Ground state of a quantum tree with six Dirichlet ends

The wires are AC, BE, DF, FG, FH, HI, IJ, JK, JL, BO, HO, KO, KO of length 1; AB, AD, DO, IO of length 2. On each, the Hamiltonian is −d²/dx². At an end marked O, ψ = 0. At the vertices A to L, ψ is continuous and its outgoing slopes add up to zero. Bound the lowest level λ₁.

Bounds are rounded outwards (lower ones down, upper ones up), and the tabulated energies are rounded up. Gaps come from the printed bounds.

The total length is 21, and cutting AC, BE, FG or JL would isolate a part from O, so rearrangement onto an interval with one free end gives λ₁ ≥ π²/1764 ≥ 0.00559.

The torsion function w solves −w″ = 1. Its vertex values, named after the vertices, obey Σ(own − neighbour's)/ℓ = Σℓ/2, summed over a vertex's wires, of lengths ℓ:

4A − B − 2C − D = 5
−A + 5B − 2E = 4
−2A + 2C = 1
−A + 4D − 2F = 5
−2B + 2E = 1
−2D + 6F − 2G − 2H = 3
−2F + 2G = 1
−2F + 6H − 2I = 3
−2H + 5I − 2J = 4
−2I + 6J − 2K − 2L = 3
−2J + 6K = 3
−2J + 2L = 1

So (A, B, C, D, E, F, G, H, I, J, K, L) = (592, 314, 627, 450, 349, 429, 464, 268, 270, 267, 124, 302)/70.

wire | ℓ | w, with x from the first end | maximum | ∫w | ∫w²
AB | 2 | 296/35 − 69x/70 − x²/2 | 296/35 at A | 13.610 | 95.28
AC | 1 | 296/35 + x − x²/2 | 8.957 at C | 8.790 | 77.29
AD | 2 | 296/35 − x/70 − x²/2 | 296/35 at A | 15.552 | 121.67
BE | 1 | 157/35 + x − x²/2 | 4.986 at E | 4.819 | 23.25
DF | 1 | 45/7 + x/5 − x²/2 | 6.449 at x = 1/5 | 6.362 | 40.48
FG | 1 | 429/70 + x − x²/2 | 232/35 at G | 6.462 | 41.78
FH | 1 | 429/70 − 9x/5 − x²/2 | 6.129 at F | 5.062 | 26.07
HI | 1 | 134/35 + 37x/70 − x²/2 | 3.968 at x = 37/70 | 3.926 | 15.42
IJ | 1 | 27/7 + 16x/35 − x²/2 | 3.962 at x = 16/35 | 3.919 | 15.36
JK | 1 | 267/70 − 54x/35 − x²/2 | 3.814 at J | 2.876 | 8.62
JL | 1 | 267/70 + x − x²/2 | 151/35 at L | 4.148 | 17.22
BO | 1 | 157/35 − 279x/70 − x²/2 | 157/35 at B | 2.326 | 7.09
DO | 2 | 45/7 − 31x/14 − x²/2 | 45/7 at D | 149/21 | 32.10
HO | 1 | 134/35 − 233x/70 − x²/2 | 134/35 at H | 1.998 | 5.21
IO | 2 | 27/7 − 13x/14 − x²/2 | 27/7 at I | 95/21 | 12.76
KO | 1 | 62/35 − 89x/70 − x²/2 | 62/35 at K | 0.969 | 1.20
KO | 1 | 62/35 − 89x/70 − x²/2 | 62/35 at K | 0.969 | 1.20

For a positive function, the least value of −w″/w is a lower bound (Barta), so λ₁ ≥ 1/max w ≥ 0.1116. As a trial state, w gives λ₁ ≤ ∫w/∫w² ≈ 93.41/542.0, at most 0.1724.

Grounding one more vertex (ψ = 0 there) gives a lowest level of at most λ₂. The new torsion function peaks at 4.699 for A, 6.215 for B, 5.391 for C, 51/10 for D, 7.568 for E, 231/34 for F, 7.792 for G, 8 for H, 8.536 for I, 8.756 for J, 8.895 for K and 8.853 for L. With A grounded it has B = 5/3, C = 1/2, D = 345/103, E = 13/6, F = 865/206, G = 484/103, H = 314/103, I = 355/103, J = 735/206, K = 174/103, L = 419/103 and peaks at G, so Barta gives λ₂ ≥ 0.212.

With more digits, the energy of w is 93.4071/542.008 ≈ 0.172335, and its variance is 21/542.008 − 0.172335² ≈ 0.00905. Temple's bound is 0.172335 − 0.00905/(0.212 − 0.172335), which leaves nothing. Each further step solves −v″ = w and replaces w by v. The table gives its energy and variance, and Temple's bound both with λ₂ ≥ 0.212 and with λ₂ ≥ 0.345, which an exact count of levels proves.

step | upper | variance | lower, with 0.212 | with 0.345 | smaller gap/upper | time so far
1 | 0.1724 | 0.00905 | no bound | 0.1199 | 30% | <1 ms
2 | 0.1593 | 0.000566 | 0.1485 | 0.1562 | 1.9% | 2 ms
3 | 0.157146 | 0.0001024 | 0.15527 | 0.15660 | 0.35% | 5 ms
4 | 0.156731 | 2.0×10⁻⁵ | 0.15636 | 0.15662 | 0.071% | 7 ms